A Landau-level droplet of eight spin-polarized fermions at L = 72 with V₁ and V₃ repulsion: bounds from smaller clusters

Eight spin-polarized fermions in the plane are restricted to one Landau level, with orbitals of angular momentum 0, 1, 2, … and total angular momentum L = 72, which leaves 15,765 states. A pair of relative angular momentum m (odd) has the energy V_m = 1 at m = 1, 0.5 at m = 3 and 0 beyond. Bound the least interaction energy E.

Bounds are rounded outwards (lower ones down, upper ones up), the certificate's constant down, and the first term of each S(x) up. Gaps come from the printed numbers.

The energy is Σ V_m n_m, where n_m ≥ 0 is the mean number of pairs with that m, so conditions on the n_m bound it from below. The m of the 28 pairs sum to 8/2 times the part of L that isn't in the centre of mass, so Σ m n_m ≤ 8·72/2 = 288, a mean m ≤ 72/7. That allows n₅ = 28, so it gives only E ≥ 0.

The guiding-centre structure factor at wave number √x is a mean square. Averaged over directions, that says S(x) = 4 exp(x/2) + Σ n_m L_m(x) ≥ 0, with Laguerre's L_m. With the first term rounded up, that optimum has S(0.7) ≈ 5.68 + 28·(−0.573) ≈ −10.4. Imposing it at 19 points up to x = 5 gives 0.66, at n₁ ≈ 0.669, n₅ ≈ 15.68, n₁₇ ≈ 9.89, n₂₃ ≈ 1.60 and n₂₅ ≈ 0.159 (rounded afterwards). The rounded certificate is V_m ≥ 0.5124 − 0.02646 m + 0.8697 L_m(0.4) + 0.2302 L_m(1) + 0.03947 L_m(1.2) for m = 1, 3, …, 71, so E ≥ 28·0.5124 − 0.02646·288 − 0.8697·4.89 − 0.2302·6.6 − 0.03947·7.29 ≥ 0.66.

Clusters give another bound. Let e_k(M) be the least energy of k particles with angular momentum M. Any k of the eight have the same energy per pair as the whole, and a mean internal M ≤ 72(k − 1)/7, so the lower convex hull of e_k over all M ≤ 72 bounds that energy. Only M near the mean are listed, but the hull also takes in the others, bounded by diagonalization or by the hull for k − 1.
k = 3, mean M ≤ 144/7: the bound on e₃(15) is already 0, so there is no gain.
k = 4, mean M ≤ 216/7: the bound on e₄(30) is already 0, so there is no gain.

From above, the best single configuration, in the orbitals 0, 1, 9, 10, 11, 12, 14, 15, has n₁, n₃, …, n₁₅ ≈ 2.84, 3.83, 4.34, 3.74, 2.91, 1.79, 1.12, 0.99 and, from all its unrounded n_m, E ≤ 4.76. Diagonalization gives 1.85, 3.17, 6.20, 3.93, 2.40, 1.56, 1.24, 1.28 and E ≤ 3.45, with two units of L in the centre of mass.
bound | largest matrix | E ≥ | gap/3.45 | time
pairs | 1 | 0.00 | 100% | –
pairs and S(x) | 1 | 0.66 | 81% | 0.7 s
k = 3 | 52 | 0.00 | 100% | 30 ms
k = 4 | 270 | 0.00 | 100% | 90 ms

For L = 69 to 74, the best of these methods, rerun at each L, put E in [0.98, 3.81], [0.88, 3.45], [0.77, 3.45], [0.66, 3.45], [0.56, 3.30], [0.46, 3.23].